Temple and Schur bounds for Fe₃ as a sulfide-bridged linear trimer

All 3 sites are Fe²⁺ (s = 2). H = Σ J Sᵢ·Sⱼ over 3 bonds (model values, cm⁻¹):
J = 150 on 1–2
J = 100 on 2–3
J = 50 on 1–3
Bound E(S), the lowest energy of total spin S, and find the ground state's spin.

Bounds are rounded outwards (lower ones down, upper ones up), and the squared elements w and the terms of Schur's sum are rounded up. Errors and differences come from the printed numbers.

With S(…) summing spins, H is H₀ = 50 S₁·S₃ + 100 S(1,3)·S₂ plus V = 50 S₁·S₂. If S(1,3) has spin a, H₀ has Kambe's levels ε = −25 a(a+1) + 50 S(S+1) − 600. Also 50 S₁·S₂ ≥ −50×2×(2 + 1) = −300.

By Weyl, a sector's nth level is at least its nth ε − 300; ρ is this bound for n = 2. Its first Kambe state has ⟨H⟩ = η ≥ E, where each bond of V adds J × projection factors × the dot product of the groups it joins. V's squared elements w to other states follow from 6j symbols, and only nonzero ones are listed. Temple gives E ≥ η − Σw/(ρ − η) if η < ρ. The Schur complement gives E ≥ L if L < ρ and Σ w/(ε − 300 − L) ≤ η − L.

S = 2, 5 multiplets: a = 4 at ε = −800, 3 at −600, 2 at −450, 1 at −350, …
  η = −800 + 50×(1/2)×(−10) = −1050, and ρ = −900.
  To a = 3 at −600: w = 50²×9/7 < 3215
  Temple: E ≥ −1050 − 3215/150 ≥ −1071.5.
  Schur: L = −1069.1 works, as 3215/169.1 ≤ 19.02 ≤ 19.1.

S = 1, 3 multiplets: a = 3 at ε = −800, 2 at −650, 1 at −550.
  η = −800 + 50×(1/2)×(−8) = −1000, and ρ = −950.
  To a = 2 at −650: w = 50²×8/5 = 4000
  Temple: E ≥ −1000 − 4000/50 ≥ −1080.0.
  Schur: L = −1043.1 works, as 4000/93.1 ≤ 42.97 ≤ 43.1.

S = 0, 1 multiplet: a = 2 at ε = −750.
  η = −750 + 50×(1/2)×(−6) = −900, which is E.

Diagonalization certifies −1061.0536 ≤ E(2) ≤ −1061.0535. Errors from that upper end, relative to η − E ≈ −1050 + 1061.0535 = 11.0535, with Schur and Ritz keeping the lowest Kambe states exactly:
  Weyl: ≥ −1100 (352%)
  Temple: ≥ −1071.5 (95%)
  1 state: ≥ −1069.1 (73%), ≤ −1050 (100%)
  2 states: ≥ −1061.55 (4.5%), ≤ −1060.35 (6.4%)
  3 states: ≥ −1061.079 (0.23%), ≤ −1061.014 (0.36%)
  4 states: ≥ −1061.0553 (0.016%), ≤ −1061.0511 (0.022%)
Second-order perturbation theory, −1050 − 3215/200 ≈ −1066.1, is too low by 46% of η − E.

For other spins Weyl gives E(3) ≥ −800 from a = 4, E(4) ≥ −400 from a = 4, E(5) ≥ 100 from a = 4, and no less for the rest. So S = 2 is lowest, by between −1043.1 + 1061.0535 = 17.9535 and −1000 + 1061.0536 = 61.0536 cm⁻¹.